Lower bounds from spin-reflection positivity for a 12-site piece of the triangular lattice in the attractive Hubbard model

The sites, with one orbital each, lie on a triangular grid:

 1   2           3   4
   5   6   7   8   9  10
        11  12

The 19 nearest-neighbour bonds are 1–2, 3–4, 5–6–7–8–9–10, 11–12, 1–5, 2–5, 2–6, 3–8, 3–9, 4–9, 4–10, 6–11, 7–11, 7–12 and 8–12. The Hamiltonian is H = −t Σ hᵢⱼ + U Σ nᵢ↑nᵢ↓, where hᵢⱼ = Σσ (c†ᵢσ cⱼσ + h.c.) hops along a bond. Here t = 1 and U = −6, so energies are in units of t.

E(N) is the lowest energy of this finite lattice model with N electrons. We certify E(8) and its even neighbours.

Bounds are rounded outwards (lower ones down, upper ones up), unless marked ≈. Differences and percentages come from the printed numbers.

Every multiplet of 8 electrons has a state with four of each spin. Its amplitudes form a 495×495 matrix W, indexed by the up and down occupations a and b. H acts as L(W) = TW + WT + D∘W, where T is the one-body operator for four spinless fermions, ∘ multiplies entries and D(a, b) = −6a·b. So D is minus a Gram matrix.

Replacing a Hermitian W by |W| can't raise that term and changes no other, so some lowest state has W₀ ⪰ 0 (Lieb). If W ≻ 0 and L(W) ⪰ eW, then E(8) tr(W₀W) = tr(W₀L(W)) ≥ e tr(W₀W). This matrix form of Barta's bound needs only 495×495 factorizations for 245,025 amplitudes. The one-electron levels are −3.3634, −2.8224, −2.1540, −0.6772, 0, 0.4655, 1 (three times), 1.5514 and 2 (twice). W = 1 has L(W) = 2T − 24, so the lowest four give e ≈ 2×(−9.0170) − 24 = −42.0340. The best determinant found gives −29.12750 and a converged Lanczos vector −31.30510. Errors below are measured from the latter, as shares of the correlation energy between the two, 2.17760.

The matrix exp(−βT) is a number-projected BCS state, and multiplying its entries by exp(−gD), a Gutzwiller factor, keeps it positive. With tr W² = 1 and δ = 10⁻⁷ added to the diagonal, the largest e and the Rayleigh quotient bracket E(8) (a dash is below −100):

β | g = 0 | g = 0.05 | g = 0.1 | g = 0.2 | g = 0.3
0.15 | [−35.9, −28.3] | [−37.1, −27.5] | [−38.2, −26.7] | [−39.7, −25.6] | [−40.7, −24.9]
0.3 | [−33.7, −30.2] | [−33.9, −29.6] | [−35.3, −28.8] | [−37.7, −27.0] | [−39.4, −25.7]
0.4 | [−50, −30.35] | [−32.5, −30.39] | [−34.0, −29.7] | [−36.6, −27.8] | [−38.7, −26.3]
0.7 | [–, −29.1] | [−48, −30.58] | [−32.4, −30.96] | [−34.6, −29.5] | [−37.1, −27.5]
1.5 | [–, −27.0] | [−73, −29.4] | [−43, −30.75] | [−35.8, −30.61] | [−36.3, −28.6]
3 | [–, −26.4] | [−85, −28.8] | [−70, −30.32] | [−70, −30.54] | [−71, −28.7]

The best lower bound here, at β = 0.7 and g = 0.1, errs by 50%, and the best upper bound, at the same point, by 16%. Lanczos vectors grown from W = 1 needn't be positive, so δ is tuned for their lower bounds.

steps | least eigenvalue of W | δ | E(8) ≥ | error | E(8) ≤ | error
4 | −0.009 | 0.03 | −33.37 | 95% | −30.324 | 45%
8 | −0.01 | 0.1 | −34.85 | 163% | −31.171 | 6.2%
12 | −0.006 | 0.1 | −36.47 | 237% | −31.280 | 1.2%
16 | −7×10⁻⁴ | 0.003 | −34.56 | 149% | −31.2992 | 0.27%
24 | −2×10⁻⁴ | 0.001 | −33.72 | 111% | −31.30472 | 0.017%
32 | −6×10⁻⁵ | 3×10⁻⁴ | −32.50 | 55% | −31.30506 | 0.0018%

After 107 Lanczos steps, W's eigenvalues begin 0.619, 0.319, 0.247, 0.218 and 0.211. With δ = 10⁻⁹ it proves −31.30512 ≤ E(8) ≤ −31.30510, in 2.1 s. Other sectors go the same way.

N | size of W | free electrons | E(N) ≥ | E(N) ≤ | E(N) − E(N − 2)
2 | 12 | −6.7268 | −8.7375 | −8.7374 | –
4 | 66 | −12.3716 | −17.0906 | −17.0905 | [−8.3532, −8.3530]
6 | 220 | −16.6796 | −24.9074 | −24.9073 | [−7.8169, −7.8167]
8 | 495 | −18.0340 | −31.3052 | −31.3051 | [−6.3979, −6.3977]
10 | 792 | −18.0340 | −37.2446 | −37.2445 | [−5.9395, −5.9393]
12 | 924 | −17.1030 | −42.8049 | −42.8048 | [−5.5604, −5.5602]

So at N = 8 the next pair costs 0.4582 to 0.4586 more than the last, against 1.3544 for free electrons.